Temple's inequality for a linear rotor in an axial field

(a) A linear rotor has H = L² + V with V = (1/2) cos θ − (1/2) cos³θ, in units of its rotational constant. E₀ is its lowest energy with L_z = 1. Enclose E₀ from the mean and variance of H in simple states, with a proved bound on the next level.
(b) As in (a), with V = (1/2) cos θ − 2 cos³θ.

Bounds are rounded outwards (lower ones down, upper ones up), and energy variances are rounded up. Gaps and percentages come from the rounded numbers as printed.

(a) Writing ψ = f(θ) sin θ e^(iϕ) turns H into −∇² + V on f, where ∇²f = f″ + 3f′ cot θ, with weight sin³θ, and V gains the constant 2. With c = cos θ ∈ [−1, 1] and the constant 2 included, V = −c³/2 + c/2 + 2.

Let E₁ be the next level in this sector. Without V, level n is n(n + 3). Since
  V − 9/5 = −c³/2 + c/2 + 1/5 = (c + 3/5)²(11/20 − c/2) + (1/20)(c + 1/5)² ≥ 0
min–max gives E₁ ≥ 4 + 9/5 = 29/5.

If E₁ ≥ ρ, then (H − E₀)(H − ρ) ≥ 0, so a state of mean energy η < ρ and variance σ² gives Temple's bounds η − σ²/(ρ − η) ≤ E₀ ≤ η. Take ρ = 29/5.

For f = 1 − c/12, (H − 2)f = c⁴/24 − c³/2 − c²/24 + c/6. Averaging over the normalized measure, ⟨cⁿ⁺²⟩/⟨cⁿ⟩ = (n + 1)/(n + 5) and odd moments vanish, so ⟨c²⟩ = 1/5, ⟨c⁴⟩ = 3/35, ⟨c⁶⟩ = 1/21 and ⟨c⁸⟩ = 1/33. Then
  ‖f‖² = ⟨c²/144 − c/6 + 1⟩ = 1/720 + 1 = 721/720
  (f, (H − 2)f) = ⟨−c⁵/288 + c⁴/12 − 143c³/288 − c²/18 + c/6⟩ = 1/140 − 1/90 = −1/252
  ‖(H − 2)f‖² = ⟨c⁸/576 − c⁷/24 + 71c⁶/288 + c⁵/18 − 95c⁴/576 − c³/72 + c²/36⟩ = 1/19008 + 71/6048 − 19/1344 + 1/180 = 89/27720
so η = 2 + (−1/252)/(721/720) = 10074/5047 and σ² = (89/27720)/(721/720) − (20/5047)² < 0.0032. Thus E₀ ≥ 10074/5047 − 0.0032/(29/5 − 10074/5047) > 1.99519.

So 1.99519 ≤ E₀ ≤ 1.99604, a gap of 0.039% of the height above the bottom of the well (2.19). Numerically (uncertified) E₀ ≈ 1.995771. On the same scale the lower bound misses it by 0.027%, and the upper by 0.012%. With the numerical E₁ ≈ 6.003 for ρ, this state would give about 1.995239 (uncertified).

(b) With c = cos θ ∈ [−1, 1] and the constant 2 included, V = −2c³ + c/2 + 2.

Without V, level n is n(n + 3). Since
  V − 1/2 = −2c³ + c/2 + 3/2 = (1 − c)[2(c + 1/2)² + 1] ≥ 0
min–max gives E₁ ≥ 4 + 1/2 = 9/2.

Take ρ = 9/2.

For f = 1, (H − 2)f = c/2 − 2c³. Averaging over the normalized measure, ⟨cⁿ⁺²⟩/⟨cⁿ⟩ = (n + 1)/(n + 5) and odd moments vanish, so ⟨c²⟩ = 1/5, ⟨c⁴⟩ = 3/35 and ⟨c⁶⟩ = 1/21. Then
  (f, (H − 2)f) = ⟨−2c³ + c/2⟩ = 0
  ‖(H − 2)f‖² = ⟨4c⁶ − 2c⁴ + c²/4⟩ = 4/21 − 6/35 + 1/20 = 29/420
so η = 2 and σ² = 29/420. Thus E₀ ≥ 2 − (29/420)/(9/2 − 2) = 2071/1050 > 1.9723.

So 1.9723 ≤ E₀ ≤ 2.0000, a gap of 0.79% of the height above the bottom of the well (3.49). Numerically (uncertified) E₀ ≈ 1.99117. On the same scale the lower bound misses it by 0.54%, and the upper by 0.25%. With the numerical E₁ ≈ 5.978 for ρ, this state would give about 1.98264 (uncertified).